Forces and potentials from energy bounds for ¹A₁, ³B₂ and ¹B₂ in He₂H³⁺ (equilateral triangle, R = 1.25 bohr)

Two electrons move in the continuum around fixed nuclei: He(1), He(2) and H form an equilateral triangle of side R, where R = 1.25. In atomic units Ĥ = h₁ + h₂ + 1/r₁₂, with h = −∇²/2 − 2/r_He(1) − 2/r_He(2) − 1/r_H. Energies omit the nuclear repulsion, 2·2/1.25 + 4/1.25 = 6.4. The point group is C2v, with He(1) at (0, 0.63, −0.22), He(2) at (0, −0.63, −0.22) and H at (0, 0, 0.87). In each of the sectors ¹A₁ (totally symmetric), ³B₂ (transforming like y) and ¹B₂, the levels are E₀ ≤ E₁ ≤ …, with each multiplet counted once. What does an enclosure of E₀ prove about the exact state?

Bounds are rounded outwards (lower ones and ρ down, upper ones up), and the factor 2λ + 2c − s is rounded up. Relative widths come from the printed numbers.

Certified lower bounds on the levels of h include −4.866 (1a₁), −3.512 (1b₂), −2.697 (2a₁), −1.495 (2b₂) and −1.368 (3b₂). Their sums bound the levels of Ĥ, as the repulsion is positive. Bazley's projection, 1/r₁₂ ≥ (Q r₁₂ Q)⁻¹ with Q spanned by the pairs of 38 orbitals, restores part of it:

sector | some low configurations without repulsion | Bazley's E₀ ≥ | Bazley's E₁ ≥
¹A₁ | (1a₁)² −9.732, 1a₁ 2a₁ −7.563, (1b₂)² −7.024 | −8.691 | −6.768
³B₂ | 1a₁ 1b₂ −8.378, 1a₁ 2b₂ −6.361, 1a₁ 3b₂ −6.234 | −7.662 | −5.905
¹B₂ | 1a₁ 1b₂ −8.378, 1a₁ 2b₂ −6.361, 1a₁ 3b₂ −6.234 | −7.220 | −5.891

A normalized ψ of K correlated Gaussians has λ = ⟨Ĥ⟩ and r = (Ĥ − λ)ψ. Even with half its kinetic energy, h is certified to stay above −6.9. So with T the electrons' kinetic energy and any s > 0, Ĥ + c ≥ (T + s)/2 for c = 13.8 + s/2. Given ρ ≤ E₁ and μ ≥ ⟨r|(Ĥ + c)⁻¹|r⟩, the weighted Temple inequality bounds λ − E₀ by ε = μ(ρ + c)/(ρ − λ). Where Bazley's bound on E₀ is closer, ε is the distance to that. The part χ of ψ orthogonal to the exact state lies above ρ and has ⟨χ|Ĥ − E₀|χ⟩ ≤ ε, so ‖χ‖² ≤ b = ε/(ρ − λ) and ⟨χ|T|χ⟩ ≤ τ = 2ε + (2λ + 2c − s)b. By hydrogen's inequality ⟨χ|1/r|χ⟩ ≤ ‖χ‖‖∇χ‖, its 1/r₁₂ is at most √(bτ), and its Σ1/r over both electrons twice that. For an operator A ≥ 0, √⟨A⟩ obeys the triangle inequality, so the exact mean lies between the two values (√⟨ψ|A|ψ⟩ ± √⟨χ|A|χ⟩)², once the larger is divided by 1 − b. Each step is rounded outwards, with μ covering the rounding of λ, and each ± has one more unit in its last digit for the rounding of the root before it.

¹A₁ has ρ = −6.768, s = 2 and c = 14.8. Some smaller bases give:

K | λ | μ | ε | b | τ | √(T in ψ) ± √τ | exact T
32 | −8.63747 | 0.00114 | 0.00490 | 0.00263 | 0.0370 | 1.944 ± 0.194 | [3.0, 4.6]
64 | −8.637848 | 0.000126 | 0.000542 | 0.000290 | 0.00408 | 1.9440 ± 0.0640 | [3.53, 4.04]
128 | −8.6378886 | 1.30×10⁻⁵ | 0.0000559 | 2.99×10⁻⁵ | 0.000421 | 1.9440 ± 0.0207 | [3.69, 3.87]

At K = 256 (62 s), λ = −8.63789256 and μ = 1.69×10⁻⁶. Rounding up, ε = 0.00000726, b = 0.00000726/1.86989256 = 3.89×10⁻⁶, τ = 2·0.00000726 + 10.33·3.89×10⁻⁶ = 5.48×10⁻⁵ and √(bτ) = 1.47×10⁻⁵.

A | mean in ψ | its root ± √(bound in χ) | exact mean | relative width
T | 3.779257 | 1.94403 ± 0.00742 | [3.750, 3.809] | 1.6%
1/r₁₂ | 1.004471 | 1.00223 ± 0.00385 | [0.996, 1.013] | 1.7%
Σ1/r_He(1) | 2.881139 | 1.69739 ± 0.00544 | [2.862, 2.900] | 1.3%
Σ1/r_H | 1.897067 | 1.37734 ± 0.00544 | [1.882, 1.913] | 1.6%

³B₂ has ρ = −5.905, s = 2 and c = 14.8. Some smaller bases give:

K | λ | μ | ε | b | τ | √(T in ψ) ± √τ | exact T
32 | −7.64689 | 0.000780 | 0.00399 | 0.00230 | 0.0363 | 2.242 ± 0.192 | [4.2, 6.0]
64 | −7.647152 | 9.99×10⁻⁵ | 0.000511 | 0.000294 | 0.00465 | 2.2424 ± 0.0683 | [4.72, 5.35]
128 | −7.6471851 | 1.07×10⁻⁵ | 0.0000547 | 3.14×10⁻⁵ | 0.000496 | 2.2424 ± 0.0224 | [4.92, 5.13]

At K = 256 (64 s), λ = −7.64718833 and μ = 1.88×10⁻⁶. Rounding up, ε = 0.00000960, b = 0.00000960/1.74218833 = 5.52×10⁻⁶, τ = 2·0.00000960 + 12.31·5.52×10⁻⁶ = 8.72×10⁻⁵ and √(bτ) = 2.20×10⁻⁵.

A | mean in ψ | its root ± √(bound in χ) | exact mean | relative width
T | 5.028195 | 2.24236 ± 0.00935 | [4.986, 5.071] | 1.7%
1/r₁₂ | 0.707834 | 0.84133 ± 0.00471 | [0.699, 0.716] | 2.4%
Σ1/r_He(1) | 2.924332 | 1.71007 ± 0.00665 | [2.901, 2.948] | 1.6%
Σ1/r_H | 1.685888 | 1.29842 ± 0.00665 | [1.668, 1.704] | 2.1%

¹B₂ has ρ = −5.891, s = 5 and c = 16.3. Some smaller bases give:

K | λ | μ | ε | b | τ | √(T in ψ) ± √τ | exact T
32 | −7.1321 | 0.00155 | 0.0130 | 0.0105 | 0.167 | 2.080 ± 0.410 | [2.7, 6.3]
64 | −7.13278 | 0.000186 | 0.00156 | 0.00126 | 0.0200 | 2.081 ± 0.143 | [3.7, 5.0]
128 | −7.132857 | 2.47×10⁻⁵ | 0.000208 | 0.000168 | 0.00266 | 2.0805 ± 0.0517 | [4.11, 4.55]

At K = 256 (62 s), λ = −7.1328650 and μ = 3.36×10⁻⁶. Rounding up, ε = 0.0000282, b = 0.0000282/1.2418650 = 2.28×10⁻⁵, τ = 2·0.0000282 + 13.34·2.28×10⁻⁵ = 0.000361 and √(bτ) = 9.08×10⁻⁵.

A | mean in ψ | its root ± √(bound in χ) | exact mean | relative width
T | 4.32851 | 2.0805 ± 0.0191 | [4.24, 4.41] | 3.9%
1/r₁₂ | 1.109679 | 1.05341 ± 0.00954 | [1.089, 1.130] | 3.7%
Σ1/r_He(1) | 2.71260 | 1.6470 ± 0.0136 | [2.667, 2.758] | 3.4%
Σ1/r_H | 1.72067 | 1.3117 ± 0.0136 | [1.685, 1.757] | 4.2%

The total energy E is E₀ ∈ [λ − ε, λ] plus the centres' own 6.4. The virial theorem gives the force on a uniform stretch, −R dE/dR = E + ⟨T⟩:

state | E | E + ⟨T⟩ | dE/dR | the frame tends to
¹A₁ | [−2.2379, −2.2378] | [1.5121, 1.5712] | [−1.257, −1.209] | expand
³B₂ | [−1.2472, −1.2471] | [3.7388, 3.8239] | [−3.060, −2.991] | expand
¹B₂ | [−0.7329, −0.7328] | [3.5071, 3.6772] | [−2.95, −2.80] | expand

The exact means are ordered (with overlapping ones in braces) as follows.
T: ¹A₁ < ¹B₂ < ³B₂
1/r₁₂: ³B₂ < ¹A₁ < ¹B₂
Σ1/r_He(1): ¹B₂ < ¹A₁ < ³B₂
Σ1/r_H: {³B₂, ¹B₂} < ¹A₁